Carrying a lower bound's operators from one geometry to the next: 7 electrons in 6 orbitals of the radical cation of nitrous acid with its O1–N bond stretched to 2.40 Å

HNO₂⁺, the radical cation of nitrous acid (SMILES ON=O, with its heavy atoms numbered from the left), with its O1–N bond stretched from 1.24 to 2.40 Å. It lies in the xy plane. Bond lengths in Å: N–O3 1.14. We keep 7 electrons in 6 localized ROHF/cc-pVDZ orbitals of the doublet, and freeze the other 16. Filled in the mean field: 1 = sp(O3), 2 = π(N–O3), 3 = πz(N–O3). Half filled: 4 = p(O1). Empty: 5 = πz*(N–O3), 6 = π*(N–O3).

Let a_p and b_p remove an up and a down electron from orbital p, and E_pq = a_p†a_q + b_p†b_q. Then H = Σ h_pq E_pq + ½ Σ (pq|rs) (E_pq E_rs − δ_qr E_ps) is defined by these rounded integrals, with h_pq = h_qp and (pq|rs) = (qp|rs) = (rs|pq). Any others are set to zero. That can drop small repulsion integrals, apart from their mean field, which we add to h. With that and the rounding, this H is only a model of the active space. Energies are in millihartree.
h11 = −4822, h22 = −4248, h33 = −4234, h44 = −1855, h55 = −3538, h66 = −3517, h12 = −2, h14 = −3, h16 = 4, h24 = −61, h26 = 524, h35 = 536, h46 = 133
(11|11) = 929, (11|22) = 622, (11|33) = 618, (11|44) = 151, (11|55) = 517, (11|66) = 511, (22|22) = 646, (22|33) = 593, (22|44) = 183, (22|55) = 548, (22|66) = 585, (33|33) = 643, (33|44) = 180, (33|55) = 589, (33|66) = 545, (44|44) = 796, (44|55) = 204, (44|66) = 215, (55|55) = 628, (55|66) = 577, (66|66) = 626
(12|12) = 71, (13|13) = 70, (15|15) = 56, (16|16) = 54, (23|23) = 26, (25|25) = 17, (26|26) = 180, (35|35) = 183, (36|36) = 17, (46|46) = 6, (56|56) = 25
(11|14) = 6, (11|24) = 20, (11|26) = −209, (11|35) = −211, (11|46) = −25, (22|24) = 12, (22|26) = −77, (22|35) = −66, (22|46) = −26, (33|24) = 11, (33|26) = −62, (33|35) = −75, (33|46) = −23, (44|12) = 4, (44|14) = −3, (44|16) = −4, (44|24) = −8, (44|26) = 29, (44|35) = 28, (44|46) = 47, (55|24) = 4, (55|26) = 27, (55|35) = 35, (55|46) = −23, (66|24) = 4, (66|26) = 40, (66|35) = 30, (66|46) = −25
(12|14) = 5, (12|16) = −60, (13|15) = −61, (14|16) = −4, (14|26) = −2, (14|35) = −2, (23|25) = −6, (23|36) = −6, (23|56) = 20, (24|26) = −12, (24|35) = −10, (25|36) = 17, (25|56) = 4, (26|35) = 148, (26|46) = 2, (35|46) = 2, (36|56) = 5

E₀ is the lowest energy of this finite-basis H for 7 electrons with total spin 1/2. ⟨H⟩ is linear in the moments γ_pq = ⟨E_pq⟩ and Γ(pq|rs) = ⟨E_pq E_rs⟩ − δ_qr γ_ps, the spin-free one- and two-electron reduced density matrices (RDMs). As H is real, we can take the state to be real, with γ_pq = γ_qp and Γ(pq|rs) = Γ(rs|pq) = Γ(qp|sr). Minimizing ⟨H⟩ over all values of the moments that meet a chosen set of necessary conditions is a semidefinite program, and gives a lower bound (the variational 2-RDM method, or bootstrap).

Our operators are the excitations E_pq, the triplet excitations M_pq = √6 b_p†a_q, the singlet pairs S_pq = b_q a_p + b_p a_q, the triplet pairs T_pq = √6 a_q a_p, the hole pairs S† and T†, and c_p = √2 a_p and c†. The square roots only clear fractions. Averaging a state over all directions of its spin leaves γ and Γ unchanged, so we always do so, for trial states too. Then γ and Γ determine the averages of our operators' products. Normal ordering gives
⟨E_pq†E_rs⟩ = δ_pr γ_qs + Γ(qp|rs)
⟨M_pq†M_rs⟩ = 3δ_pr γ_qs − Γ(qp|rs) − 2Γ(qs|rp)
⟨S_pq†S_rs⟩ = Γ(pr|qs) + Γ(ps|qr)

The N-representability conditions that we impose are:
- Sum rules, two for the number of electrons and one for the total spin: Σ γ_pp = 7, Σ_r Γ(pq|rr) = 6γ_pq and Σ Γ(pq|qp) = −12.
- Box bounds: 0 ≤ γ_pp ≤ 2, 0 ≤ Γ(pp|qq) ≤ 4, and any other γ is within ±1 and Γ within ±2.
- ⟨A†A⟩ ≥ 0 for each single operator A above.
- The square O†O has ⟨O†O⟩ ≥ 0 for every real combination O of the operators in a chosen basis, so that their moment matrix ⟨A†B⟩ is positive semidefinite. It has a block for each type of operator, and the constant 1 counts as type E. Complete blocks give the P (S, T), Q (S†, T†) and G (E, M) conditions.

This H is small enough to diagonalize, so we do that first. To make a trial state, we take the main kets of the exact lowest state, and optimize and round their amplitudes. This trial state, which we don't normalize, gives an upper bound. In its kets, pq creates the singlet pair a_p†b_q† + a_q†b_p†, pp creates a_p†b_p†, and a lone p creates a_p†.
ψ = 50|11 22 33 4⟩ − 8|11 22 55 4⟩ − 8|11 33 66 4⟩ − 3|11 26 35 4⟩ + 2|11 23 56 4⟩ + 2|11 26 33 4⟩ + 2|11 55 66 4⟩ + |11 26 55 4⟩ + |11 35 66 4⟩ − |22 33 55 4⟩ − |22 33 66 4⟩
Its energy is U ≈ −18325.401, and its correlation energy, counted from its first ket, is 106. The orbitals hold 2.00, 1.92, 1.92, 1.00, 0.08 and 0.08 electrons. By the gap we mean U minus the lower bound, and by a gain or loss a rise or fall of the lower bound. We also solve with complete blocks beforehand, and use that bound and E₀ to judge our progress and decide when to stop.

We start from 36 operators, and add 27 by a quick search that, after each solve, takes the candidate with the highest estimated gain per operator. That gives this basis:
Complete blocks: S, T
Block E: 1, E11, E12, E13, E14, E15, E21, E24, E26, E31, E33, E35, E44, E53, E62, E66
Block M: M11, M35
Block S†: S11†, S12†, S14†, S16†, S22†, S26†, S33†, S35†, S66†
The bound is then −18383.5.

At each step we look for single operators or small groups that would rule out the current minimizer, and shortlist them, mainly by cheap estimates that use ψ. We try each candidate by solving again, and keep the one that raises the bound most per operator. Those that we show or work through are picked afterwards: the winner, and a sample that favours large gains and violations. Choices are made before rounding, and ties or very near ties are broken arbitrarily. Gains, losses and computed bounds follow from the rounded gaps, so a very small gain or loss shows as zero. Moments, matrix entries, weights and other diagnostics are each rounded from unrounded values, so they can disagree in the last digits, or show as zero when small. Numbers are computed in floating point unless they are called proved. Proved bounds are rounded outwards, and the windows between them come from the printed numbers, as do percentages. By the minimizer we mean the optimal moments, taken near their analytic centre if they aren't unique.

In tables, O combines the new operators, and perhaps some already in the basis, so that its square has a negative average at the minimizer.

Steps 1 to 9, showing only what we keep:
step | gap | add | O | ⟨O†O⟩ | in ψ | gain
1 | 58.1 | S55† | S33† + 0.8 S11† + 0.3 S55† | −0.36 | 0.065 | 9.9
2 | 48.2 | E22 | E44 − 0.5 E22 − 0.5 E66 | −0.088 | 0.0004 | 8.4
3 | 39.8 | E42 | E35 − 0.4 E42 + 0.2 E62 | −0.12 | 0.21 | 5.6
4 | 34.2 | E16 | E14 − E16 | −0.75 | 0.001 | 3.7
5 | 30.5 | M22 | M22 + 0.9 M35 | −0.62 | 0.22 | 2.9
6 | 27.60 | S46† | S11† − 0.5 S46† | −0.47 | 0.24 | 2.68
7 | 24.92 | M53 | M35 + 0.6 M22 − 0.2 M53 | −0.092 | 0.057 | 1.52
8 | 23.40 | M62 | M35 − 0.2 M53 − 0.1 M62 | −0.047 | 0.041 | 1.56
9 | 21.84 | M55 | M35 − M55 + 0.6 M22 − 0.2 M53 | −0.071 | 0.064 | 1.12

The dual solution is a certificate: it writes ⟨H⟩ as the bound plus nonnegative terms, such as weighted squares. A term's slack is its value in ψ, so the slacks add up to the gap and show where the bound, or ψ, falls short. In a tight certificate, an operator's square can therefore have a large weight only if the operator nearly annihilates ψ. A certificate's split into squares isn't unique, so squares that we quote in different places can come from different splits. If a square averages to −v at the minimizer, forcing it up to zero should raise the bound by about kv²/2, where k is its stiffness. A new operator often gains more than that, since it allows other squares too. One extra solve gives the stiffness of every square: 1/k = gᵀ(∇²Φ)⁻¹g, where g is the gradient of that average with respect to the independent moments, and Φ = −μ Σ log det is the interior-point solver's barrier, summed over the blocks and scalar inequalities, at the central path's point with μ = gap/200. These estimates can be a poor guide, so we leave them out at steps where box bounds account for much of the gap.

Step 10. The gap is 20.72. We try 31 candidates, and show 8.
Slack in each block or other part of the certificate, leaving out any that rounds to zero: single operators 2.4, E 6.4, M 0.5, S 5.9, S† 2.8, T 2.7.
Terms with most slack, taking at most one from each block: the square of E35 + 0.94 E26 − 0.6 E11 + 1.85 + … with weight 196 has 5; the square of S36 − 0.59 S56 − 0.32 S23 − 0.08 S25 + … with weight 26 has 3.5.
(a) The minimizer has Γ(13|54) = 0.27 (0.00 in ψ; coefficient 0 in ⟨H⟩), γ33 = 1.90, γ55 = 0.10, Γ(13|31) = −1.90 and Γ(45|54) = −0.08. For O = E13 − E45,
⟨O†O⟩ = [γ33 + Γ(13|31)] + [γ55 + Γ(45|54)] − 2Γ(13|54) = 0.00 + 0.02 − 0.54 = −0.52, against 0.042 in ψ.
Adding E45 would give the enlarged matrix the lowest eigenvalue −0.26, whose eigenvector's square has stiffness 2.6, which suggests a gain of 0.09. It gains 0.02. The new minimizer satisfies this square mainly by moving Γ(13|54) from 0.27 to −0.01.
(b) The minimizer has Γ(56|65) = 0.038 (0.004 in ψ; coefficient 25 in ⟨H⟩, counting every term with this moment) and Γ(36|65) = −0.03 (0.01 in ψ; coefficient 10 in ⟨H⟩). For A = M66, B = M55 and C = M35,
⟨A†A⟩ = 3γ66 − 3Γ(66|66) = 0.09
⟨A†B⟩ = −Γ(55|66) − 2Γ(56|65) = −0.14, ⟨B†B⟩ = 3γ55 − 3Γ(55|55) = 0.10
⟨A†C⟩ = −Γ(35|66) − 2Γ(36|65) = 0.11, ⟨B†C⟩ = −3Γ(35|55) = 0.05, ⟨C†C⟩ = 3γ55 − 2Γ(33|55) − Γ(35|53) = 0.21
So O = A + 0.9B − 0.5C has ⟨O†O⟩ = −0.18, against 0.11 in ψ.
Adding M66 would give eigenvalue −0.11 and stiffness 250, so we expect 1.5. It gains 2.35.
Gains from other candidates: E43 → 0.02; E46 → 1.00; M23 and M34 → 0.06; M33 → 2.04; M61 → 0.02; S24† → 0.53.
We keep M66, which flips the spin in π*(N–O3).

Steps 11 and 12, showing only what we keep:
step | gap | add | O | ⟨O†O⟩ | in ψ | gain
11 | 18.37 | M33 | M33 + 0.6 M55 + 0.1 M62 | −0.054 | 0.092 | 1.51
12 | 16.86 | M26 | M33 + 0.9 M26 | −0.62 | 0.23 | 1.99

With 12 operators added, the gap is 14.87. We stop here, and accept this gap against the 7.49 that complete blocks would leave. We try removing each operator in turn, and drop 14 that add little. We keep these, with a gap of 15.12:
Block E: 1, E11, E14, E16, E21, E22, E24, E26, E33, E35, E42, E44, E53, E62, E66
Block M: M11, M22, M26, M33, M35, M53, M55, M62, M66
Block S: all but S12, S13, S14, S15 and S16
Block S†: S11†, S12†, S14†, S16†, S22†, S26†, S33†, S35†, S46†, S55†, S66†
Block T: all but T12, T13, T14, T15 and T16

The sum-of-squares certificate for the conditions that we chose, rounded to rational numbers and verified in exact arithmetic, proves E₀ ≥ −18340.53. These are some of its main squares:
weight | operator | slack
245 | E35 + 0.55 E26 − 0.4 E11 + 0.85 + … | 4.0
162 | E26 − 0.57 E22 − 0.47 E11 + 2.49 + … | 1.4
66 | E66 + 0.99 E22 + 0.6 E11 − 3.35 + … | 0.1
27 | M26 − 0.72 M66 − 0.39 M35 − 0.39 M22 + … | 0.6
The sum E22 + E66 counts the electrons in π(N–O3) and π*(N–O3) together, and that number fluctuates much less than its parts: its variance is 0.0015 in ψ, against 0.13 for E66 alone.
Since M26 puts an electron into the nearly full π(N–O3), it nearly annihilates ψ, and its square averages to only 0.16 there.

With the trial state, we have proved −18340.53 ≤ E₀ ≤ −18325.40, a window of 15.13, or 14% of ψ's correlation energy. Our earlier diagonalization gave E₀ ≈ −18327.54, so the lower bound is off by 12.99 and the upper by 2.14.

The next geometry: 7 electrons in 6 orbitals of the radical cation of nitrous acid with its O1–N bond stretched to 1.45 Å. The orbitals are now 1 = sp(O3), 2 = π(N–O3), 3 = πz(N–O3), 4 = σ*(O1–N–O3), 5 = πz*(N–O3), 6 = σ*(O1–N). We number each geometry's orbitals to match the last as well as we can, by their names, integrals and mean-field density, and carry each operator over by those numbers. H now has these integrals:
h11 = −4929, h22 = −4405, h33 = −4363, h44 = −3398, h55 = −3736, h66 = −2703, h12 = −7, h14 = 30, h16 = 95, h24 = 470, h26 = −108, h35 = 490, h46 = 537
(11|11) = 910, (11|22) = 612, (11|33) = 597, (11|44) = 428, (11|55) = 522, (11|66) = 324, (22|22) = 633, (22|33) = 579, (22|44) = 496, (22|55) = 542, (22|66) = 431, (33|33) = 627, (33|44) = 466, (33|55) = 583, (33|66) = 422, (44|44) = 525, (44|55) = 500, (44|66) = 506, (55|55) = 605, (55|66) = 491, (66|66) = 670
(12|12) = 72, (13|13) = 67, (14|14) = 42, (15|15) = 60, (16|16) = 17, (23|23) = 25, (24|24) = 136, (25|25) = 18, (26|26) = 55, (34|34) = 16, (35|35) = 183, (36|36) = 11, (45|45) = 27, (46|46) = 99, (56|56) = 23
(11|12) = −5, (11|14) = −23, (11|16) = −35, (11|24) = −187, (11|26) = 83, (11|35) = −207, (11|46) = −115, (22|12) = 3, (22|14) = −5, (22|16) = −13, (22|24) = −76, (22|26) = 9, (22|35) = −60, (22|46) = −108, (33|14) = −2, (33|16) = −13, (33|24) = −58, (33|35) = −58, (33|46) = −92, (44|12) = −2, (44|14) = 9, (44|16) = −4, (44|24) = 40, (44|26) = −21, (44|35) = 37, (44|46) = −24, (55|16) = −7, (55|24) = 4, (55|26) = −27, (55|35) = 25, (55|46) = −68, (66|14) = 8, (66|16) = 15, (66|24) = 80, (66|26) = −46, (66|35) = 96, (66|46) = 53
(12|14) = −52, (12|16) = 30, (12|26) = 2, (12|35) = −2, (12|46) = 5, (13|15) = −61, (13|23) = 2, (13|25) = −3, (13|34) = 2, (13|56) = 2, (14|16) = −21, (14|24) = 11, (14|26) = −4, (14|35) = 10, (14|46) = 3, (15|25) = 4, (15|34) = 2, (15|36) = 4, (15|45) = 5, (15|56) = 2, (16|24) = 10, (16|26) = −5, (16|35) = 13, (16|46) = 13, (23|25) = −5, (23|34) = −4, (23|45) = 18, (23|56) = −10, (24|26) = −69, (24|35) = 125, (24|46) = 31, (25|34) = 15, (25|36) = −8, (25|45) = 5, (26|35) = −73, (26|46) = 15, (34|36) = −3, (34|45) = 8, (34|56) = 5, (35|46) = 25, (36|45) = 4, (36|56) = 12

As before, we first diagonalize H, solve with complete blocks, and make a trial state:
ψ = 100|11 22 33 4⟩ − 17|11 22 55 4⟩ + 8|11 35 44 2⟩ − 5|11 33 44 6⟩ + 4|11 22 33 6⟩ − 4|11 22 34 5⟩ + 4|11 26 35 4⟩ − 3|11 23 44 5⟩ − 3|11 33 66 4⟩ − 3|11 44 55 2⟩ − 3|22 33 55 4⟩ − 2|11 22 35 6⟩ + 2|11 33 46 2⟩ + 2|11 33 55 2⟩ − 2|11 33 55 4⟩ − |11 23 56 4⟩ + |11 24 35 6⟩ − |11 26 55 4⟩ + |11 33 66 2⟩ + |11 35 44 6⟩ + |11 44 55 6⟩ + |11 55 66 4⟩ − |22 33 44 6⟩
Its energy is U ≈ −19286.603, and its correlation energy, counted from its first ket, is 75. The orbitals hold 2.00, 1.97, 1.91, 1.02, 0.09 and 0.01 electrons.

With the same 61 operators, the bound is −19570.0 and the gap is 283.4. This is what removing some of them would lose, for the last H and for this one:
operator | loss before | loss now
E14 | 54.5 | 327
M26 | 2.02 | 0.3
M55 | 2.22 | 1.0
S11 | 0.35 | 74
S22 | 2.47 | 4.2
S25 | 0.69 | 35
S55 | 30.4 | 102
S26† | 5.90 | 22
S35† | 37.2 | 60
T36 | 10.08 | 86

Step 1. The gap is 283.4. We try 30 candidates.
The off-diagonal moments that lower the minimizer's energy most, relative to ψ, are Γ(22|46) = 0.26 (0.06 in ψ; coefficient −216 in ⟨H⟩), Γ(11|24) = 0.07 (−0.02 in ψ; coefficient −374 in ⟨H⟩), Γ(24|24) = −0.21 (0.00 in ψ; coefficient 136 in ⟨H⟩) and Γ(14|14) = −0.50 (0.00 in ψ; coefficient 42 in ⟨H⟩).
As a check, we then solve for each operator not yet in block M, with these gains: M12 → 35.5; M13 → 0.0; M14 → 64.5; M15 → 0.0; M16 → 32.1; M21 → 31.2; M23 → 0.0; M24 → 15.3; M25 → 0.0; M31 → 0.0; M32 → 0.0; M34 → 0.0; M36 → 0.0; M41 → 42.8; M42 → 8.1; M43 → 0.0; M44 → 4.0; M45 → 0.0; M46 → 5.6; M51 → 0.0; M52 → 0.0; M54 → 0.0; M56 → 0.0; M61 → 21.3; M63 → 0.0; M64 → 0.3; M65 → 0.0.
The best of these is also the best of our candidates. We keep M14, which moves an electron from σ*(O1–N–O3) to sp(O3) and flips its spin. Since M14 puts an electron into the nearly full sp(O3), it nearly annihilates ψ, and its square averages to only 0.0031 there. The new certificate has M14 in the square of M14 − 0.19 M66 − 0.08 M26 − 0.08 M55 + …, with weight 32, and its cross terms with M14 supply all of the coefficient 10 of Γ(12|64) in ⟨H⟩.

Step 2. The gap is 218.9. We try 30 candidates, and show 11.
Terms with most slack: the square of S44 + 0.62 S26 − 0.58 S24 − 0.53 S35 + … with weight 20 has 21; the square of E24 + 0.78 E35 − 0.67 E11 + 2.11 + … with weight 131 has 20.
(a) The minimizer has Γ(15|56) = −2 (0.00 in ψ; coefficient 4 in ⟨H⟩), Γ(11|55) = 0.34, Γ(15|51) = −0.19, Γ(16|55) = −0.06, Γ(55|66) = 0.09 and Γ(56|65) = −0.05. For O = S15 + S56,
⟨O†O⟩ = [Γ(11|55) + Γ(15|51)] + [Γ(55|66) + Γ(56|65)] + 2[Γ(15|56) + Γ(16|55)] = 0.15 + 0.04 − 4.12 = −3.93, against 0.09 in ψ.
Adding S15 would constrain Γ(15|52), Γ(13|52), Γ(13|56) and Γ(15|56), whose box-bound terms have slack 16 + 12 + 8 + 8 = 44. It gains 41.2.
(b) The minimizer has Γ(24|46) = −0.28 (−0.02 in ψ; coefficient 62 in ⟨H⟩) and Γ(34|45) = −0.36 (−0.07 in ψ; coefficient 16 in ⟨H⟩). For A = M26, B = M35 and C = M44,
⟨A†A⟩ = 3γ66 − 2Γ(22|66) − Γ(26|62) = 0.06
⟨A†B⟩ = −2Γ(23|56) − Γ(26|53) = 0.01, ⟨B†B⟩ = 3γ55 − 2Γ(33|55) − Γ(35|53) = 0.31
⟨A†C⟩ = −2Γ(24|46) − Γ(26|44) = 0.50, ⟨B†C⟩ = −2Γ(34|45) − Γ(35|44) = 0.72, ⟨C†C⟩ = 3γ44 − 3Γ(44|44) = 2.64
So O = A + 0.5B − 0.3C has ⟨O†O⟩ = −0.13, against 0.24 in ψ.
Adding M44 gains 4.7.
(c) The minimizer has Γ(13|32) = −2 (0.00 in ψ; coefficient 4 in ⟨H⟩), γ22 = 1.87, γ33 = 1.88, Γ(11|22) = 3.67, Γ(12|21) = −1.81, Γ(12|33) = −0.08 and Γ(33|33) = 1.83. For O = M12 − M33,
⟨O†O⟩ = [3γ22 − 2Γ(11|22) − Γ(12|21)] + [3γ33 − 3Γ(33|33)] + 2[Γ(12|33) + 2Γ(13|32)] = 0.08 + 0.15 − 8.16 = −7.93, against 0.09 in ψ.
Adding M12 would constrain Γ(15|52), Γ(13|52) and Γ(13|32), whose box-bound terms have slack 16 + 12 + 8 = 36. It gains 35.0.
Gains from other candidates: E12 → 1.4; E41 → 8.9; E64 → 16.8; M16 → 31.5; M21 → 34.5; M61 → 21.5; S44† → 34.4; T15 → 34.0.
We keep S15, which takes a singlet pair from sp(O3) and πz*(N–O3).

Step 3. The gap is 177.7. We try 31 candidates, and show 8.
Slack by part: box bounds 64, single operators 5, E 30, M 1, S 60, S† 7, T 11.
Off the diagonal, the energy is lowered most by Γ(22|46) = 0.25 (0.06 in ψ; coefficient −216 in ⟨H⟩), Γ(11|24) = 0.08 (−0.02 in ψ; coefficient −374 in ⟨H⟩) and Γ(24|24) = −0.20 (0.00 in ψ; coefficient 136 in ⟨H⟩).
add | O | ⟨O†O⟩ | in ψ | gain
E46 | E14 + E46 | −3.8 | 0.01 | 33.4
M12 | M12 − M33 | −7.9 | 0.09 | 9.9
M46 | M14 − M46 | −12 | <0.1 | 18.1
M61 | M35 − 0.5 M61 | −2.4 | 1.7 | 16.1
S16 | S16 + S44 | −7.6 | 0.10 | 13.7
S44† | S16† + S44† | −7.8 | 0.01 | 35.3
T15 | T36 + 0.5 T15 − 0.5 T25 + 0.1 T23 | −0.15 | 0.15 | 1.8
T16 | T16 − T35 | −7.7 | 0.06 | 9.9
We keep S44†, which puts a singlet pair into σ*(O1–N–O3).

Steps 4 to 10, showing only what we keep:
step | gap | add | O | ⟨O†O⟩ | in ψ | gain
4 | 142.4 | S24† | S24† − 0.9 S33† | −1.1 | 0.09 | 24.3
5 | 118.1 | S13 | S56 + 0.7 S13 | −2.1 | 0.94 | 22.7
6 | 95.4 | M24 | M24 + 0.9 M33 | −2.5 | 0.13 | 13.8
7 | 81.6 | E46 | E46 + 0.8 E35 + 0.3 E42 + 0.3 E53 | −0.20 | 0.093 | 13.4
8 | 68.2 | T12 | T35 − 0.5 T12 | −2.4 | 1.5 | 10.5
9 | 57.7 | T16 | T16 − T35 | −7.8 | 0.06 | 8.5
10 | 49.2 | T14 | T35 − 0.7 T14 | −4.0 | 1.5 | 7.6

With 10 operators added, the gap is 41.6. We stop here to keep the program small. We try removing each operator in turn, and drop 9 that add little. We keep these, with a gap of 43.0:
Block E: 1, E11, E14, E16, E21, E22, E24, E26, E33, E35, E42, E44, E46, E53, E62, E66
Block M: M11, M14, M22, M24, M26, M33, M35, M53, M55, M62, M66
Block S: all but S11, S12, S14, S16, S22 and S26
Block S†: all but S13†, S15†, S23†, S25†, S34†, S36†, S45† and S56†
Block T: T12, T14, T16, T24, T26, T35, T46

The sum-of-squares certificate for the conditions that we chose, rounded to rational numbers and verified in exact arithmetic, proves E₀ ≥ −19329.7. These are some of its main squares:
weight | operator | slack
259 | E35 − 0.52 E11 + 0.37 E24 + 1.59 + … | 5.0
137 | E26 − 0.35 E24 − 0.28 E46 − 0.72 + … | 1.8
75 | E24 + 0.49 E66 + 0.47 E46 + 0.42 E44 + … | 2.3
26 | S55 + 0.32 S35 + 0.18 S33 + 0.12 S24 + … | 0.4
To see why S55 and S33 go together, note that S55|11 22 55 4⟩ = S33|11 22 33 4⟩. These kets have amplitudes −17 and 100 in ψ, so they cancel in S55 + 0.17 S33. Its square averages to 0.011 in ψ, against 0.12 for S55 alone.

With the trial state, we have proved −19329.7 ≤ E₀ ≤ −19286.6, a window of 43.1, or 57% of ψ's correlation energy. Our earlier diagonalization gave E₀ ≈ −19288.0, so the lower bound is off by 41.7 and the upper by 1.4.

Here is a summary, with the gap that each H has if we give it the final basis, or complete blocks:
O1–N in Å | gap at first | added | dropped | kept | gap then | with the final basis | with complete blocks
2.4 | 58.1 | 12 | 14 | 61 | 15.12 | 18.10 | 7.49
1.45 | 283.4 | 10 | 9 | 62 | 43.0 | 43.0 | 9.24